Seven quantum particles joined as a network of 16 bonds: bounds from springs

Seven distinguishable particles of mass 1, except that number 1 has mass 4, move in the three-dimensional continuum at zero total momentum. They are bonded along 12, 13, 14, 15, 16, 17, 25, 26, 27, 35, 36, 37, 45, 46, 47, 67, and H = Σpᵢ²/2mᵢ + Σ_bonds v(r), with ħ = 1. Bound the ground-state energy E for v = ln r and v = r³.

Bounds are rounded outwards (lower ones down, upper ones up), and the constants in their formulas in the safe direction. Percentages come from the printed numbers.

If the kinetic energy is at least Σap², with each p conjugate to its bond, then E is at least the sum of the lowest levels e(a) of ap² + v. The naive split divides each particle's 1/2m equally among its bonds. Any springs kr²/2 on the bonds give a split that wastes nothing: if their ground state has ⟨r²⟩ = (3/2)D on a bond, then a = kD²/2 and p = Σₗ⟨rₗ·r⟩pₗ/⟨r²⟩ (optimized Hall–Post). In the tables D, a and e are rounded down in turn, and sums count each bond of a row. For k = 1 the normal modes' z = ω² solve (2z − 5)(z − 4)³(z − 6)(z − 7) = 0, and are 2.50, 4, 4, 4, 6, 7, so Σω = ΣD ≈ 12.68.
bonds | naive a | D | a
12, 13, 14 | 1/48 + 1/8 = 7/48 | 0.65985 | 0.21770
15 | 1/48 + 1/8 = 7/48 | 0.65985 | 0.21770
16, 17 | 1/48 + 1/10 = 29/240 | 0.61397 | 0.18847
25, 35, 45 | 1/8 + 1/8 = 1/4 | 0.91864 | 0.42194
26, 27, 36, 37, 46, 47 | 1/8 + 1/10 = 9/40 | 0.87276 | 0.38085
67 | 1/10 + 1/10 = 1/5 | 0.81649 | 0.33332

For v = ln r, scaling gives e(a) ≥ 1.04433 + (ln a)/2. The best springs obey k ∝ 1/D, solved by iteration (0.07 s) and rounded.
bond | naive e | e at k = 1 | tuned k | D | a | e
12 (×3) | 0.0816 | 0.2820 | 0.91 | 0.7456 | 0.2529 | 0.3569
15 | 0.0816 | 0.2820 | 0.9 | 0.7569 | 0.2578 | 0.3665
16 (×2) | −0.0124 | 0.2099 | 1 | 0.6777 | 0.2296 | 0.3086
25 (×3) | 0.3511 | 0.6128 | 0.61 | 1.1102 | 0.3759 | 0.5551
26 (×6) | 0.2985 | 0.5616 | 0.66 | 1.0316 | 0.3511 | 0.5209
67 | 0.2396 | 0.4950 | 0.71 | 0.9534 | 0.3226 | 0.4786
Summing over bonds gives E ≥ 3.3855 (naive), 7.2508 (k = 1) and 7.3237 (tuned k). Parabolas α + 0.964 kr²/2 that touch v lie above it, so envelope theory gives Σα + (3/2)Σω ≤ −5.3533 + 16.3000 × √0.964, and E ≤ 10.6507. A Gaussian with variances sD has ⟨H⟩ ≤ 4.0750/s + 8 ln s + 5.0954, so E ≤ 7.6989 at s = 0.509. Write it as exp(−ρ²/4s). Any function of this hyperradius ρ sees at most −0.90556∇² + 16 ln ρ − 17.574 in 18 dimensions, the operator that reproduces those terms, so E ≤ 7.6261.
Thus 7.3237 ≤ E ≤ 7.6261. Relative to ⟨T⟩ = 8, the three splits fall short by 53%, 4.7% and 3.8%, and the envelope misses by 38%. Tuning the springs closes 19% of the gap left at k = 1.

For v = r³, scaling gives e(a) ≥ 3.45056 a^(3/5). The best springs obey k ∝ √D, solved by iteration (0.06 s) and rounded.
bond | naive e | e at k = 1 | tuned k | D | a | e
12 (×3) | 1.086 | 1.38230 | 0.86 | 0.69044 | 0.20498 | 1.33326
15 | 1.086 | 1.38230 | 0.86 | 0.68794 | 0.20350 | 1.32748
16 (×2) | 0.970 | 1.26775 | 0.83 | 0.64716 | 0.17380 | 1.20758
25 (×3) | 1.501 | 2.05607 | 1 | 0.93511 | 0.43721 | 2.10040
26 (×6) | 1.409 | 1.93349 | 0.98 | 0.89391 | 0.39154 | 1.96587
67 | 1.313 | 1.78486 | 0.95 | 0.83992 | 0.33509 | 1.79055
Summing over bonds gives E ≥ 20.554 (naive), 27.61871 (k = 1) and 27.62939 (tuned k). Parabolas α + 2.75 kr²/2 that touch v lie below it, so envelope theory gives Σα + (3/2)Σω ≥ −5.081 + 18.460 × √2.75, and E ≥ 25.531. A Gaussian with variances sD has ⟨H⟩ ≤ 4.6151/s + 75.873 s^(3/2), so E ≤ 27.723 at s = 0.277. Functions of its hyperradius see at most −1.0256∇² + 0.95440 ρ³ in 18 dimensions, so E ≤ 27.700.
Thus 27.62939 ≤ E ≤ 27.700. Relative to the best upper bound, the three splits fall short by 26%, 0.29% and 0.25%, and the envelope misses by 7.8%. Tuning the springs closes 13% of the gap left at k = 1.